Testing second-order perturbation theory for a sextic potential in two dimensions

(a) A particle in two dimensions has H = −∇² + V with V = r⁶/80 + r⁴/10 + r² (ħ²/2m = 1). E₀ is its lowest energy. Let C be the energy through second order in P = r⁶/80 + r⁴/10. First order is too high and the second-order term is negative, which suggests E₀ ≥ C. Prove or refute this.
(b) As in (a), with V = r⁶/12 + r⁴/10 + r² and P = r⁶/12 + r⁴/10.

Bounds are rounded outwards (lower ones down, upper ones up), and in the proof C is rounded towards E₀. Gaps and percentages come from the rounded numbers as printed.

(a) The ground state has no node, so work among radial states. Here ∇²ψ = ψ″ + ψ′/r, with weight r.

Without P the state is φ = e^(−r²/2), at energy 2. Averaging over the normalized φ², ⟨rⁿ⁺²⟩/⟨rⁿ⟩ = (n + 2)/2, so ⟨r²⟩ = 1, ⟨r⁴⟩ = 2, ⟨r⁶⟩ = 6, ⟨r⁸⟩ = 24, ⟨r¹⁰⟩ = 120 and ⟨r¹²⟩ = 720. Then the first order is ⟨r⁶/80 + r⁴/10⟩ = 3/40 + 1/5 = 11/40. The correction gφ solves −∇²g + 2rg′ = −r⁶/80 − r⁴/10 + 11/40, and matching powers gives g = −r⁶/960 − 11r⁴/640 − 11r²/160. The second order is
  ⟨g(P − 11/40)⟩ = ⟨−r¹²/76800 − 49r¹⁰/153600 − 33r⁸/12800 − 253r⁶/38400 + 121r⁴/25600 + 121r²/6400⟩ = −3/320 − 49/1280 − 99/1600 − 253/6400 + 121/12800 + 121/6400 = −309/2560
so C = 2 + 11/40 − 309/2560 = 1103/512 < 2.15430.

For real W(r), integrating ‖ψ′ + Wψ‖² by parts gives H = A†A + U, with A = d/dr + W and U = V + div W − W², where div W = W′ + W/r (it is enough to treat ψ that vanish near r = 0). As A†A ≥ 0, E₀ ≥ inf U, and a number lies under U if the difference can be written with no negative term. With W = br³ + ar, U = (1/80 − b²)r⁶ + (1/10 − 2ab)r⁴ + (−a² + 4b + 1)r² + 2a, and inf U is largest near a = 1.10 and b = 0.0591. For W = r³/20 + 11r/10,
  div W = r²/5 + 11/5 and W² = r⁶/400 + 11r⁴/100 + 121r²/100
  U = r⁶/100 − r⁴/100 − r²/100 + 11/5
  U − 35/16 = r⁶/100 − r⁴/100 − r²/100 + 1/80 = (r² − 1)²(r²/100 + 1/100) + 1/400 ≥ 0
so E₀ ≥ 35/16 = 2.1875. That exceeds C, so the claim is true here.

Upper bound. The mean energy of any trial state is at least E₀. The state ψ = e^(−ar²/2) has ⟨rⁿ⁺²⟩/⟨rⁿ⟩ = (n + 2)/(2a), and kinetic energy a. So ⟨H⟩ = a + 3/(40a³) + 1/(5a²) + 1/a, which has a minimum near a = 1.22, and a = 5/4 gives E₀ ≤ 5/4 + 24/625 + 16/125 + 4/5 = 5541/2500 = 2.2164.

A more flexible state does better. Take ψ = (1 + 4r²/15)φ with φ = e^(−4r²/5), so that ψ′/φ = −32r³/75 − 16r/15. Averaging over the normalized φ², ⟨rⁿ⁺²⟩/⟨rⁿ⟩ = 5(n + 2)/16, so ⟨r²⟩ = 5/8, ⟨r⁴⟩ = 25/32, ⟨r⁶⟩ = 375/256, ⟨r⁸⟩ = 1875/512 and ⟨r¹⁰⟩ = 46875/4096. Then
  norm = ⟨16r⁴/225 + 8r²/15 + 1⟩ = 1/18 + 1/3 + 1 = 25/18
  kinetic = ⟨1024r⁶/5625 + 1024r⁴/1125 + 256r²/225⟩ = 4/15 + 32/45 + 32/45 = 76/45
  potential = ⟨r¹⁰/1125 + 31r⁸/2250 + 493r⁶/3600 + 19r⁴/30 + r²⟩ = 125/12288 + 155/3072 + 2465/12288 + 95/192 + 5/8 = 8485/6144
and E₀ ≤ (76/45 + 8485/6144)/(25/18) < 2.21034.

So 2.18750 ≤ E₀ ≤ 2.21034, a gap of 1.0% of the zero-point energy. Numerically (uncertified) E₀ ≈ 2.209853. On the same scale the lower bound misses it by 1.0%, and the upper bounds 2.21640 and 2.21034 by 0.30% and 0.022%. C ≈ 2.154297 lies below the numerical E₀ by 2.5% of that scale.

(b) Without P the state is φ = e^(−r²/2), at energy 2. Averaging over the normalized φ², ⟨rⁿ⁺²⟩/⟨rⁿ⟩ = (n + 2)/2, so ⟨r²⟩ = 1, ⟨r⁴⟩ = 2, ⟨r⁶⟩ = 6, ⟨r⁸⟩ = 24, ⟨r¹⁰⟩ = 120 and ⟨r¹²⟩ = 720. Then the first order is ⟨r⁶/12 + r⁴/10⟩ = 1/2 + 1/5 = 7/10. The correction gφ solves −∇²g + 2rg′ = −r⁶/12 − r⁴/10 + 7/10, and matching powers gives g = −r⁶/144 − 7r⁴/160 − 7r²/40. The second order is
  ⟨g(P − 7/10)⟩ = ⟨−r¹²/1728 − 5r¹⁰/1152 − 91r⁸/4800 − 91r⁶/7200 + 49r⁴/1600 + 49r²/400⟩ = −5/12 − 25/48 − 91/200 − 91/1200 + 49/800 + 49/400 = −3083/2400
so C = 2 + 7/10 − 3083/2400 = 3397/2400 < 1.416.

With W = ar, U = r⁶/12 + r⁴/10 + (1 − a²)r² + 2a, and inf U is largest near a = 1.16. For W = 5r/4,
  div W = 5/2 and W² = 25r²/16
  U = r⁶/12 + r⁴/10 − 9r²/16 + 5/2
  U − 25/12 = r⁶/12 + r⁴/10 − 9r²/16 + 5/12 = (1/12)r²(r² − 1)² + (4/15)(r² − 5/4)² + r²/48 ≥ 0
so E₀ ≥ 25/12 > 2.083. That exceeds C, so the claim is true here.

Upper bound. The state ψ = e^(−ar²/2) has ⟨rⁿ⁺²⟩/⟨rⁿ⟩ = (n + 2)/(2a), and kinetic energy a. So ⟨H⟩ = a + 1/(2a³) + 1/(5a²) + 1/a, which has a minimum near a = 1.42, and a = 3/2 gives E₀ ≤ 3/2 + 4/27 + 4/45 + 2/3 = 649/270 < 2.404.

A more flexible state does better. Take ψ = (1 + r²/2)φ with φ = e^(−r²), so that ψ′/φ = −r³ − r. Averaging over the normalized φ², ⟨rⁿ⁺²⟩/⟨rⁿ⟩ = (n + 2)/4, so ⟨r²⟩ = 1/2, ⟨r⁴⟩ = 1/2, ⟨r⁶⟩ = 3/4, ⟨r⁸⟩ = 3/2 and ⟨r¹⁰⟩ = 15/4. Then
  norm = ⟨r⁴/4 + r² + 1⟩ = 1/8 + 1/2 + 1 = 13/8
  kinetic = ⟨r⁶ + 2r⁴ + r²⟩ = 3/4 + 1 + 1/2 = 9/4
  potential = ⟨r¹⁰/48 + 13r⁸/120 + 13r⁶/30 + 11r⁴/10 + r²⟩ = 5/64 + 13/80 + 13/40 + 11/20 + 1/2 = 517/320
and E₀ ≤ (9/4 + 517/320)/(13/8) = 1237/520 < 2.379.

So 2.083 ≤ E₀ ≤ 2.379, a gap of 12% of the zero-point energy. Numerically (uncertified) E₀ ≈ 2.3757. On the same scale the lower bound misses it by 12%, and the upper bounds 2.404 and 2.379 by 1.2% and 0.14%. C ≈ 1.4154 lies below the numerical E₀ by 40% of that scale.